Is the CCSD density matrix that of any state? Bromoketene (BrCHCO) with C1–C2 at 2.2 Å, (8e, 7o)

The model geometry is planar Cs, with these bond lengths in Å: C1–O 1.16; C1–C2 1.32; C2–Br 1.88; C2–H 1.08. Angles: O–C1–C2 180°, Br–C2–C1 120°, H–C2–C1 122°. From there C1–C2 is set to 2.2 Å, the pieces moving rigidly. H is the Coulomb Hamiltonian of 8 electrons in the 7 natural orbitals of a ¹A′ CASSCF/def2-SVP solution, with 24 inner orbitals (19 a′, 5 a″) kept full. This finite model is defined by its integrals in double precision, and its lower bounds say nothing about the continuum.

Orbitals (Cs labels; main atomic weights):
1 (a′): σ(C1–C2); C1 2s 61%, C1 2p 24%
2 (a″): π(C1–O); O 2p 72%, C1 2p 27%
3 (a′): in-plane π(C1–O); O 2p 72%, C1 2p 27%
4 (a′): σ*(C1–C2); C2 2p 48%, C2 2s 28%
5 (a″): C2 2pπ
6 (a″): π*(C1–O); C1 2p 68%, O 2p 25%
7 (a′): in-plane π*(C1–O); C1 2p 70%, O 2p 26%

The determinant Φ with occupations |2222000⟩ lies at −2722.9166 hartree. E is H's lowest singlet eigenvalue, in millihartree (mEh) from there, and −E will be called the correlation energy. Which positivity conditions do the CCSD moments break, and does that take the CCSD energy below E?

Energy bounds are rounded outwards (lower ones down, upper ones up), and the Hartree–Fock, MP2, CCSD and CCSD(T) energies towards E. The bounds' gaps, and the percentages that follow, come from the printed numbers.

⟨H⟩ is linear in the one- and two-electron density matrices (the moments), so its minimum under conditions that every state obeys is a lower bound, here certified in interval arithmetic. The minimizing moments are called the optimum. With annihilators a, occupations n = a†a and their total N, ⟨B†B⟩ ≥ 0 for any linear combination B of monomials aa (D), a†a† (Q) or a†a (G). For aaa (T1) or a†aa (T2), the three-electron terms cancel in ⟨B†B + BB†⟩ ≥ 0. The moments are spin-invariant, and obey the sum rules ⟨X(N − 8)⟩ = ⟨XS_z⟩ = 0 for X = 1 or a†a.

Full CI (254 ¹A′ functions) gives a state Ψ with the leading weights |2222000⟩ 0.570, |2220200⟩ 0.364, |2112011⟩ 0.013, |2110211⟩ 0.0086, |2202002⟩ 0.0081, |2022020⟩ 0.0073. Ψ proves E ≤ −133.067 and is numerically exact, so a lower bound's gap to that is its own slack. MP2, CCSD (iterated from the CISD amplitudes) and CCSD(T) are floating-point values for the same H, on the restricted Hartree–Fock solution that Φ relaxes to. Its HOMO–LUMO gap is 0.37 hartree. In mEh from Φ, it lies at −1.270, MP2 at −79.807, CCSD at −127.493 and CCSD(T) at −131.773.

The CCSD moments are symmetrized matrix elements between its left (Λ) and right states. They obey the sum rules and give its energy, but since the two states differ, squares need not be positive. Like the optima, they are uncertified. In this selection, n with no arrow counts both spins, and S is an orbital's spin.
rounded mean of | Ψ | CCSD | DQG+T1+T2 | DQG
n₁ | 1.979 | 1.983 | 1.977 | 1.941
n₂ | 1.948 | 1.954 | 1.945 | 1.934
n₃ | 1.945 | 1.953 | 1.943 | 1.928
n₄ | 1.219 | 1.266 | 1.206 | 1.085
n₅ | 0.782 | 0.734 | 0.794 | 0.928
n₆ | 0.064 | 0.056 | 0.068 | 0.091
n₇ | 0.063 | 0.054 | 0.067 | 0.092
a†₅↑a†₅↓a₄↓a₄↑ | −0.482 | −0.478 | −0.480 | −0.463
a†₇↑a†₇↓a₃↓a₃↑ | −0.118 | −0.115 | −0.120 | −0.130
a†₆↑a†₆↓a₂↓a₂↑ | −0.111 | −0.108 | −0.112 | −0.121
S₃·S₇ | −0.016 | −0.013 | −0.016 | −0.012
S₂·S₆ | −0.015 | −0.013 | −0.015 | −0.012

An eigenvalue is the least value of a condition's mean square over B with coefficients of norm 1. For the CCSD moments:
condition | eigenvalue | its operator B
D | −0.0010 | 0.57 a₆↓a₆↑ − 0.50 a₆↓a₅↑ + 0.50 a₆↑a₅↓ + 0.28 a₅↓a₅↑ + 0.24 a₄↓a₄↑ + …
Q | −0.0012 | 0.51 a†₃↑a†₃↓ + 0.45 a†₂↑a†₂↓ − 0.44 a†₁↑a†₄↓ + 0.44 a†₁↓a†₄↑ + 0.38 a†₁↑a†₁↓ + …
G | −0.00077 | 0.61 a†₂↑a₅↑ + 0.61 a†₂↓a₅↓ + 0.25 a†₃↑a₇↑ + 0.25 a†₃↓a₇↓ − 0.24 a†₂↑a₆↑ + …
T1 | −0.00043 | 0.54 a₅↓a₅↑a₁↑ + 0.39 a₄↓a₄↑a₁↑ − 0.39 a₅↓a₅↑a₄↑ + 0.38 a₆↓a₅↑a₄↑ − 0.30 a₆↑a₅↓a₄↑ + …
T2 | −0.011 | 0.59 a†₄↓a₅↓a₅↑ − 0.44 n₅↓a₄↑ − 0.44 n₅↑a₄↑ + 0.35 n₄↓a₄↑ − 0.18 n₆↑a₄↑ + …

CCSD violates D, for example on orbitals 2 [π(C1–O)], 3 [in-plane π(C1–O)], 5 [C2 2pπ], 6 [π*(C1–O)] and 7 [in-plane π*(C1–O)]. Take B₁ = a₃↓a₂↑, B₂ = a₇↓a₆↑ and B₃ = a₇↑a₅↓.
rounded mean of | Ψ | CCSD
B₁†B₁ = n₂↑n₃↓ | 0.95492 | 0.96009
B₂†B₂ = n₆↑n₇↓ | 0.00864 | 0.00647
B₃†B₃ = n₅↓n₇↑ | 0.01254 | 0.00015
B₁†B₂ = a†₂↑a†₃↓a₇↓a₆↑ | 0.08028 | 0.07641
B₁†B₃ = a†₂↑a†₃↓a₇↑a₅↓ | −0.00267 | −0.00336
B₂†B₃ = a†₆↑a†₇↓a₇↑a₅↓ | −0.00039 | −0.00062
For B = B₁ − 12B₂ − 17B₃, the last column gives ⟨B†B⟩ = 0.96009 + 144×0.00647 + 289×0.00015 − 24×0.07641 + 34×0.00336 − 408×0.00062 = −0.03744, against 3.82808 in Ψ.

CCSD violates Q, for example on orbitals 1 [σ(C1–C2)], 2 [π(C1–O)], 4 [σ*(C1–C2)] and 6 [π*(C1–O)]. Take B₁ = a†₆↑a†₆↓, B₂ = a†₂↑a†₂↓ and B₃ = a†₁↑a†₄↓.
rounded mean of | Ψ | CCSD
B₁†B₁ = (1−n₆↑)(1−n₆↓) = 1 − n₆↑ − n₆↓ + n₆↑n₆↓ | 0.95336 | 0.95942
B₂†B₂ = (1−n₂↑)(1−n₂↓) = 1 − n₂↑ − n₂↓ + n₂↑n₂↓ | 0.01454 | 0.01301
B₃†B₃ = (1−n₁↑)(1−n₄↓) = 1 − n₁↑ − n₄↓ + n₁↑n₄↓ | 0.00566 | 0.00289
B₁†B₂ = a₆↓a₆↑a†₂↑a†₂↓ = a†₂↑a†₂↓a₆↓a₆↑ | −0.11084 | −0.10841
B₁†B₃ = a₆↓a₆↑a†₁↑a†₄↓ = a†₁↑a†₄↓a₆↓a₆↑ | −0.01285 | −0.01331
B₂†B₃ = a₂↓a₂↑a†₁↑a†₄↓ = a†₁↑a†₄↓a₂↓a₂↑ | 0.00277 | 0.00338
For B = B₁ + 9B₂ − 5B₃, the last column gives ⟨B†B⟩ = 0.95942 + 81×0.01301 + 25×0.00289 − 18×0.10841 + 10×0.01331 − 90×0.00338 = −0.03700, against 0.15668 in Ψ.

CCSD violates G, for example on orbitals 2 [π(C1–O)], 5 [C2 2pπ] and 6 [π*(C1–O)]. Take B₁ = a†₆↑a₂↓, B₂ = a†₂↑a₆↓ and B₃ = a†₂↑a₅↓.
rounded mean of | Ψ | CCSD
B₁†B₁ = n₂↓(1−n₆↑) = n₂↓ − n₂↓n₆↑ | 0.95630 | 0.96192
B₂†B₂ = (1−n₂↑)n₆↓ = n₆↓ − n₂↑n₆↓ | 0.01455 | 0.01288
B₃†B₃ = (1−n₂↑)n₅↓ = n₅↓ − n₂↑n₅↓ | 0.01068 | 0.00034
B₁†B₂ = a†₂↓a₆↑a†₂↑a₆↓ = −a†₂↑a†₂↓a₆↓a₆↑ | 0.11084 | 0.10841
B₁†B₃ = a†₂↓a₆↑a†₂↑a₅↓ = a†₂↑a†₂↓a₆↑a₅↓ | 0.01481 | 0.01571
B₂†B₃ = (1 − n₂↑)a†₆↓a₅↓ | 0.00193 | 0.00232
For B = B₁ − 10B₂ + 16B₃, the last column gives ⟨B†B⟩ = 0.96192 + 100×0.01288 + 256×0.00034 − 20×0.10841 + 32×0.01571 − 320×0.00232 = −0.07092, against 2.78490 in Ψ.

CCSD violates T1, for example on orbitals 1 [σ(C1–C2)], 4 [σ*(C1–C2)], 5 [C2 2pπ] and 6 [π*(C1–O)]. Take B₁ = a₆↑a₄↑a₁↑ and B₂ = a₅↑a₄↑a₁↑ (braces are anticommutators).
rounded mean of | Ψ | CCSD
{B₁†, B₁} = n₁↑n₄↑n₆↑ + (1−n₁↑)(1−n₄↑)(1−n₆↑) = 1 − n₁↑ − n₄↑ − n₆↑ + n₁↑n₄↑ + n₁↑n₆↑ + n₄↑n₆↑ | 0.016091 | 0.022325
{B₂†, B₂} = n₁↑n₄↑n₅↑ + (1−n₁↑)(1−n₄↑)(1−n₅↑) | 0.000917 | 0.000660
{B₁†, B₂} = [n₁↑n₄↑ − (1−n₁↑)(1−n₄↑)]a†₆↑a₅↑ = −(1 − n₁↑ − n₄↑)a†₆↑a₅↑ | 0.003290 | 0.003954
In the last column the cross term's size exceeds the Cauchy–Schwarz limit √(0.022325×0.000660) = 0.003839. For B = B₁ − 5B₂, ⟨B†B + BB†⟩ = 0.022325 + 25×0.000660 − 10×0.003954 = −0.000715, against 0.006116 in Ψ.

CCSD violates T2, for example on orbitals 3 [in-plane π(C1–O)], 4 [σ*(C1–C2)] and 5 [C2 2pπ]. Take B₁ = a†₄↓a₅↓a₅↑, B₂ = n₃↑a₄↑, B₃ = n₅↑a₄↑ and B₄ = n₅↓a₄↑, with {B₁†, B₂} = 0.
rounded mean of | Ψ | CCSD
{B₁†, B₁} = (1−n₄↓)n₅↑n₅↓ + n₄↓(1−n₅↑)(1−n₅↓) = n₄↓ − n₄↓n₅↑ − n₄↓n₅↓ + n₅↑n₅↓ | 0.9909 | 0.9924
{B₂†, B₂} = n₃↑n₄↑ + n₃↑(1−n₄↑) | 0.9727 | 0.9764
{B₃†, B₃} = n₄↑n₅↑ + (1−n₄↑)n₅↑ | 0.3911 | 0.3672
{B₄†, B₄} = n₄↑n₅↓ + (1−n₄↑)n₅↓ | 0.3911 | 0.3672
{B₁†, B₃} = a†₅↑a₅↑a₄↑a†₅↑a†₅↓a₄↓ = −a†₅↑a†₅↓a₄↓a₄↑ | 0.4824 | 0.4780
{B₁†, B₄} = a†₅↓a₅↓a₄↑a†₅↑a†₅↓a₄↓ = −a†₅↑a†₅↓a₄↓a₄↑ | 0.4824 | 0.4780
{B₂†, B₃} = n₃↑n₄↑n₅↑ + n₃↑(1−n₄↑)n₅↑ = n₃↑n₅↑ | 0.3797 | 0.3671
{B₂†, B₄} = n₃↑n₄↑n₅↓ + n₃↑(1−n₄↑)n₅↓ = n₃↑n₅↓ | 0.3796 | 0.3670
{B₃†, B₄} = n₄↑n₅↑n₅↓ + (1−n₄↑)n₅↑n₅↓ = n₅↑n₅↓ | 0.3874 | 0.3640
For B = 4B₁ + 3B₂ − 4B₃ − 4B₄, the last column gives ⟨B†B + BB†⟩ = 16×0.9924 + 9×0.9764 + 16×0.3672 + 16×0.3672 − 32×0.4780 − 32×0.4780 − 24×0.3671 − 24×0.3670 + 32×0.3640 = −0.1460, against 0.4239 in Ψ.

The lower bounds L are:
conditions | L | gap over −E | seconds
DQ | −718.657 | 440% | 0.05
DQG | −151.386 | 14% | 0.09
DQG+T1 | −140.438 | 5.5% | 0.2
DQG+T1+T2 | −134.357 | 0.97% | 1.5
Each comes with an identity ⟨H⟩ − L = a sum of squares, which holds for any moments that obey the sum rules. Split by condition, the certificates found give, in mEh:
certificate | moments | D | Q | G | T1 | T2 | rounding | ⟨H⟩ − L
DQ | Ψ | 115.056 | 470.533 | – | – | – | 0.001 | 585.590
DQ | CCSD | 113.592 | 477.572 | – | – | – | 0.000 | 591.164
DQG | Ψ | 2.829 | 4.922 | 10.568 | – | – | 0.000 | 18.319
DQG | CCSD | 3.272 | 5.324 | 15.298 | – | – | −0.001 | 23.893
DQG+T1 | Ψ | 0.020 | 1.169 | 3.466 | 2.715 | – | 0.001 | 7.371
DQG+T1 | CCSD | 0.022 | 1.433 | 8.270 | 3.220 | – | 0.000 | 12.945
DQG+T1+T2 | Ψ | 0.000 | 0.025 | 0.535 | 0.023 | 0.706 | 0.001 | 1.290
DQG+T1+T2 | CCSD | 0.000 | 0.098 | 1.828 | 0.033 | 4.905 | 0.000 | 6.864

CCSD is at least 5.574 mEh above E (about 4.2% of −E), although no state has its moments. CCSD(T) is at least 1.294 mEh above E (about 0.97% of −E). MP2 is at least 53.260 mEh above E (about 40% of −E).